Lower bounds from smaller clusters, for p K⁺ d̄ π⁻

Four point charges move in continuous three-dimensional space, with H = Σ pᵢ²/2mᵢ + Σᵢ<ⱼ qᵢqⱼ/rᵢⱼ and ħ = 1. Particles 1 to 4 are d̄, p, K⁺, π⁻, with charges −1, +1, +1, −1 and masses 17.75, 8.88, 4.672, 1.321 in muon masses, so that energies are in muonic hartree. Only Coulomb forces act, and nothing decays. E is the bottom of the spectrum, at zero total momentum. Labels such as 12 name groups of particles. Bound E by splitting H.

Bounds are rounded outwards (lower ones down, upper ones up), with the hydrogen molecules' inverse masses and each ν in the sums over pairs rounded down. Gaps, and percentages of them, come from the printed numbers.

If H is split into pieces, E is at least the sum of their ground energies. An attraction −g/r with kinetic energy νk²/2, where the momentum k is conjugate to the separation, has the ground energy −g²/(2ν). An isolated pair has ν = 1/mᵢ + 1/mⱼ:
attracting pairs | g | ν | energy alone
12 | 1 | 1/17.75 + 1/8.88 | −2.959
13 | 1 | 1/17.75 + 1/4.672 | −1.849
24 | 1 | 1/8.88 + 1/1.321 | −0.5750
34 | 1 | 1/4.672 + 1/1.321 | −0.5149

Drop the repulsions (14, 23) and divide each particle's kinetic energy equally among its attractions. Rounded down, the pairs get ν₁₂ = 0.08447; ν₁₃ = 0.1351; ν₂₄ = 0.4348; ν₃₄ = 0.4855, so E ≥ −½[1/0.08447 + 1/0.1351 + 1/0.4348 + 1/0.4855] ≥ −11.801. Better, particle 1 gives all to 12; 2 gives all to 12; 3 gives all to 13; 4 gives 0.5 to 24 and 0.5 to 34. Then ν₁₂ = 0.1689; ν₁₃ = 0.2140; ν₂₄ = ν₃₄ = 0.3785, and E ≥ −½[1/0.1689 + 1/0.2140 + 2 × 1/0.3785] ≥ −7.939.

At zero total momentum p₁ can be eliminated, and any combination Σcₙpₙ with cⱼ − cᵢ = 1 (and c₁ = 0) is conjugate to the separation of i and j. A semidefinite program picks
k₁₂ = p₂ + 0.22p₃ + 0.423p₄, ν₁₂ = 0.164
k₁₃ = 0.098p₂ + p₃ + 0.332p₄, ν₁₃ = 0.246
k₂₄ = −0.068p₂ + 0.063p₃ + 0.932p₄, ν₂₄ = 0.476
k₃₄ = 0.022p₂ − 0.167p₃ + 0.833p₄, ν₃₄ = 0.493
To three decimals, Σνk² is 0.169p₂² + 0.27p₃² + 0.812p₄² + 0.113p₂·p₃ + 0.112p₂·p₄ + 0.113p₃·p₄, and twice the kinetic energy is 0.169p₂² + 0.27p₃² + 0.813p₄² + 0.113p₂·p₃ + 0.113p₂·p₄ + 0.113p₃·p₄. Unrounded, the latter minus the former is positive semidefinite. So E ≥ −½[1/0.164 + 1/0.246 + 1/0.476 + 1/0.493] ≥ −7.146.

A triple can also keep part of a repulsion. Each takes a positive part of the kinetic form, which fixes its three ν (rounded here, with their shares of the isolated values; the rest of each is spent in triples that lack that pair). Its energy is at least inf (hφ)/φ for its Hamiltonian h and any φ > 0 (Barta). Here log φ is a polynomial of 255 terms in compactified distances, and Bernstein expansions verify the infimum. With optimized shares:
123: potential −0.63/r₁₂ − 0.84/r₁₃ + 0.83/r₂₃, with ν₁₂ = 0.1048 (62%), ν₁₃ = 0.1860 (69%), ν₂₃ = 0.1414 (43%). Its pair 13 alone would have −1.897, and the triple is above −1.9171.
124: potential −0.37/r₁₂ − 0.78/r₂₄ + 0.76/r₁₄, with ν₁₂ = 0.06390 (38%), ν₂₄ = 0.28231 (32%), ν₁₄ = 0.09603 (12%). Its pair 24 alone would have −1.078, and the triple is above −1.0848.
134: potential −0.16/r₁₃ − 0.46/r₃₄ + 0.24/r₁₄, with ν₁₃ = 0.07453 (28%), ν₃₄ = 0.36058 (37%), ν₁₄ = 0.14349 (18%). Its pair 34 alone would have −0.2934, and the triple is above −0.2951.
234: potential −0.22/r₂₄ − 0.54/r₃₄ + 0.17/r₂₃, with ν₂₄ = 0.4075 (47%), ν₃₄ = 0.5202 (54%), ν₂₃ = 0.0069 (2.1%). Its pair 34 alone would have −0.2803, and the triple is above −0.3182.
So E ≥ −1.9171 − 1.0848 − 0.2951 − 0.3182 ≥ −3.616.

Alternatively, keep all six forces. At each distance R of its nuclei, a hydrogen molecule's electrons lie above the clamped curve W(R), which includes 1/R and is bounded below separately. Let −ε(s) be the resulting lower bound on the nuclear motion sk²/2 + W, so that ε(0) = 1.1746. Reversing all charges, let 2 and 3 play the molecule's electrons, with an inverse mass of at least a = 0.1126, and keep only the relative motion of 1 and 4, whose inverse masses, rounded down, add up to ν = 0.81333. Scaling gives s = ν/a ≥ 7.2, and E ≥ −ε/a = −1.0118/0.1126 ≥ −8.986. Better, give a share θ of the whole potential to this molecule, with a = 0.1126, and the rest to a second, of opposite charges, in which 1 and 4 play the electrons, with inverse mass b = 0.05633. What is left lets the nuclei vibrate with s = (0.81333 − 2b)/a ≥ 6.2 and (0.3266 − 2a)/b ≥ 1.8. So E ≥ −1.0118θ²/a − 1.0118(1 − θ)²/b, whose maximum, near θ = 0.667, is at least −5.990. The value ε = 1.0118 isn't set by the well, but is all that is proved about W beyond R = 170.

From above, the separately calculated fragments 12 + 34 give E ≤ −3.474, which 200 correlated Gaussians don't improve. Relative to that energy:
pieces | E ≥ | gap | seconds
pairs, equal shares | −11.801 | 240% | –
pairs, tuned shares | −7.939 | 129% | –
pairs, mixed momenta | −7.146 | 106% | 0.06
triples | −3.616 | 4.1% | 120
one hydrogen molecule | −8.986 | 159% | –
two hydrogen molecules | −5.990 | 72% | –
Thus −3.616 ≤ E ≤ −3.474, from the row for triples. Triples close 96% of the gap that pairs leave.

The rest is uncertified. The triples' own trial energies add up to −3.582, so up to about 24% of their gap comes from bounding them, and the rest from the splitting. With the repulsions dropped, the best triples would give about −7.03. The last column is the loss, relative to |E|, of the best splitting without that triple and its copies.
triple | loss without it
123 | 43%
124 | 16%
134 | 3.9%
234 | 3.9%